Testing second-order perturbation theory for a quartic single well

(a) A particle on the line has H = −d²/dx² + V with V = x⁴/3 + x² + x/5 (ħ²/2m = 1). E₀ is its lowest energy. Let C be the energy through second order in P = x⁴/3 + x/5. First order is too high and the second-order term is negative, which suggests E₀ ≥ C. Prove or refute this.
(b) As in (a), with V = x⁴/3 + x² + 4x/5 and P = x⁴/3 + 4x/5.
(c) As in (a), with V = x⁴/3 + x² + 4x/3 and P = x⁴/3 + 4x/3.

Bounds are rounded outwards (lower ones down, upper ones up), energy variances are rounded up, and in the proof C is rounded towards E₀. Gaps and percentages come from the rounded numbers as printed.

(a) Without P the state is φ = e^(−x²/2), at energy 1. Averaging over the normalized φ², x is Gaussian with mean 0 and variance 1/2, so ⟨x⟩ = 0, ⟨x²⟩ = 1/2, ⟨x³⟩ = 0, ⟨x⁴⟩ = 3/4, ⟨x⁵⟩ = 0, ⟨x⁶⟩ = 15/8 and ⟨x⁸⟩ = 105/16. Then the first order is ⟨x⁴/3 + x/5⟩ = 1/4. The correction gφ solves −g″ + 2xg′ = −x⁴/3 − x/5 + 1/4, and matching powers gives g = −x⁴/24 − x²/8 − x/10. The second order is
  ⟨g(P − 1/4)⟩ = ⟨−x⁸/72 − x⁶/24 − x⁵/24 + x⁴/96 − x³/40 + 9x²/800 + x/40⟩ = −35/384 − 5/64 + 1/128 + 9/1600 = −187/1200
so C = 1 + 1/4 − 187/1200 = 1313/1200 < 1.095.

Let E₁ be the next level. The harmonic potential V₀ = 16x²/9 + 16x/135 has levels eₙ = (4/3)(2n + 1) − 4/2025. Since
  V − V₀ + 3/5 = x⁴/3 − 7x²/9 + 11x/135 + 3/5 = (1/3)(x² − 6/5)² + (1/45)(x + 11/6)² + 367/8100 ≥ 0
min–max gives E₁ ≥ 8096/2025 − 3/5 = 6881/2025 > 10/3. If E₁ ≥ ρ, then (H − E₀)(H − ρ) ≥ 0, so a state of mean energy η < ρ and variance σ² gives Temple's bounds η − σ²/(ρ − η) ≤ E₀ ≤ η.

For ψ = φ = e^(−2x²/3), (H − 1)ψ = (x⁴/3 − 7x²/9 + x/5 + 1/3)φ. Averaging over the normalized φ², x is Gaussian with mean 0 and variance 3/8, so ⟨x⟩ = 0, ⟨x²⟩ = 3/8, ⟨x³⟩ = 0, ⟨x⁴⟩ = 27/64, ⟨x⁵⟩ = 0, ⟨x⁶⟩ = 405/512 and ⟨x⁸⟩ = 8505/4096. Then
  (ψ, (H − 1)ψ) = ⟨x⁴/3 − 7x²/9 + x/5 + 1/3⟩ = 9/64 − 7/24 + 1/3 = 35/192
  ‖(H − 1)ψ‖² = ⟨x⁸/9 − 14x⁶/27 + 2x⁵/15 + 67x⁴/81 − 14x³/45 − 323x²/675 + 2x/15 + 1/9⟩ = 945/4096 − 105/256 + 67/192 − 323/1800 + 1/9 = 10361/102400
so η = 1 + 35/192 = 227/192 and σ² = 10361/102400 − (35/192)² < 0.068. Thus E₀ ≥ 227/192 − 0.068/(10/3 − 227/192) > 1.150. That exceeds C, so the claim is true here.

So 1.150 ≤ E₀ ≤ 1.183, a gap of 2.8% of the zero-point energy (1.18). Numerically (uncertified) E₀ ≈ 1.1723. On the same scale the lower bound misses it by 1.9%, and the upper by 0.91%. C ≈ 1.0942 lies below the numerical E₀ by 6.6% of that scale.

(b) Without P the state is φ = e^(−x²/2), at energy 1. Averaging over the normalized φ², x is Gaussian with mean 0 and variance 1/2, so ⟨x⟩ = 0, ⟨x²⟩ = 1/2, ⟨x³⟩ = 0, ⟨x⁴⟩ = 3/4, ⟨x⁵⟩ = 0, ⟨x⁶⟩ = 15/8 and ⟨x⁸⟩ = 105/16. Then the first order is ⟨x⁴/3 + 4x/5⟩ = 1/4. The correction gφ solves −g″ + 2xg′ = −x⁴/3 − 4x/5 + 1/4, and matching powers gives g = −x⁴/24 − x²/8 − 2x/5. The second order is
  ⟨g(P − 1/4)⟩ = ⟨−x⁸/72 − x⁶/24 − x⁵/6 + x⁴/96 − x³/10 − 231x²/800 + x/10⟩ = −35/384 − 5/64 + 1/128 − 231/1600 = −367/1200
so C = 1 + 1/4 − 367/1200 = 1133/1200 < 0.9442.

For real W(x), integrating ‖ψ′ + Wψ‖² by parts gives H = A†A + U, with A = d/dx + W and U = V + W′ − W². As A†A ≥ 0, E₀ ≥ inf U, and a number lies under U if the difference can be written with no negative term. With W = bx + a, U = x⁴/3 + (1 − b²)x² + (4/5 − 2ab)x + b − a², and inf U is largest near a = 0.345 and b = 1.16. For W = 117x/100 + 17/50,
  W′ = 117/100 and W² = 13689x²/10000 + 1989x/2500 + 289/2500
  U = x⁴/3 − 3689x²/10000 + 11x/2500 + 659/625
  U − 237/250 = (x + 3/4)²[(1/3)(x − 3/4)² + 269/340000] + (361/68000)(x + 23/76)² ≥ 0
so E₀ ≥ 237/250 = 0.948. That exceeds C, so the claim is true here.

Upper bound. The mean energy of any trial state is at least E₀. Take ψ = φ = e^(−2(x + 1/4)²/3), so that ψ′/φ = −4x/3 − 1/3. Averaging over the normalized φ², x is Gaussian with mean −1/4 and variance 3/8, so ⟨x⟩ = −1/4, ⟨x²⟩ = 7/16 and ⟨x⁴⟩ = 145/256. Then
  kinetic = ⟨16x²/9 + 8x/9 + 1/9⟩ = 7/9 − 2/9 + 1/9 = 2/3
  potential = ⟨x⁴/3 + x² + 4x/5⟩ = 145/768 + 7/16 − 1/5 = 1637/3840
and E₀ ≤ 2/3 + 1637/3840 = 1399/1280 < 1.0930.

So 0.9480 ≤ E₀ ≤ 1.0930, a gap of 12% of the zero-point energy (1.24). Numerically (uncertified) E₀ ≈ 1.08526. On the same scale the lower bound misses it by 11%, and the upper by 0.62%. C ≈ 0.94417 lies below the numerical E₀ by 11% of that scale.

(c) Without P the state is φ = e^(−x²/2), at energy 1. Averaging over the normalized φ², x is Gaussian with mean 0 and variance 1/2, so ⟨x⟩ = 0, ⟨x²⟩ = 1/2, ⟨x³⟩ = 0, ⟨x⁴⟩ = 3/4, ⟨x⁵⟩ = 0, ⟨x⁶⟩ = 15/8 and ⟨x⁸⟩ = 105/16. Then the first order is ⟨x⁴/3 + 4x/3⟩ = 1/4. The correction gφ solves −g″ + 2xg′ = −x⁴/3 − 4x/3 + 1/4, and matching powers gives g = −x⁴/24 − x²/8 − 2x/3. The second order is
  ⟨g(P − 1/4)⟩ = ⟨−x⁸/72 − x⁶/24 − 5x⁵/18 + x⁴/96 − x³/6 − 247x²/288 + x/6⟩ = −35/384 − 5/64 + 1/128 − 247/576 = −85/144
so C = 1 + 1/4 − 85/144 = 95/144 < 0.660.

With W = bx + a, U = x⁴/3 + (1 − b²)x² + (4/3 − 2ab)x + b − a², and inf U is largest near a = 0.558 and b = 1.19. For W = 7x/6 + 7/12,
  W′ = 7/6 and W² = 49x²/36 + 49x/36 + 49/144
  U = x⁴/3 − 13x²/36 − x/36 + 119/144
  U − 7/10 = x⁴/3 − 13x²/36 − x/36 + 91/720 = (1/3)(x² − 3/5)² + (7/180)(x − 5/14)² + 1/700 ≥ 0
so E₀ ≥ 7/10 = 0.7. That exceeds C, so the claim is true here.

Upper bound. Take ψ = φ = e^(−3(x + 2/5)²/4), so that ψ′/φ = −3x/2 − 3/5. Averaging over the normalized φ², x is Gaussian with mean −2/5 and variance 1/3, so ⟨x⟩ = −2/5, ⟨x²⟩ = 37/75 and ⟨x⁴⟩ = 1273/1875. Then
  kinetic = ⟨9x²/4 + 9x/5 + 9/25⟩ = 111/100 − 18/25 + 9/25 = 3/4
  potential = ⟨x⁴/3 + x² + 4x/3⟩ = 1273/5625 + 37/75 − 8/15 = 1048/5625
and E₀ ≤ 3/4 + 1048/5625 = 21067/22500 < 0.937.

So 0.700 ≤ E₀ ≤ 0.937, a gap of 18% of the zero-point energy (1.32). Numerically (uncertified) E₀ ≈ 0.9231. On the same scale the lower bound misses it by 17%, and the upper by 1.1%. C ≈ 0.6597 lies below the numerical E₀ by 20% of that scale.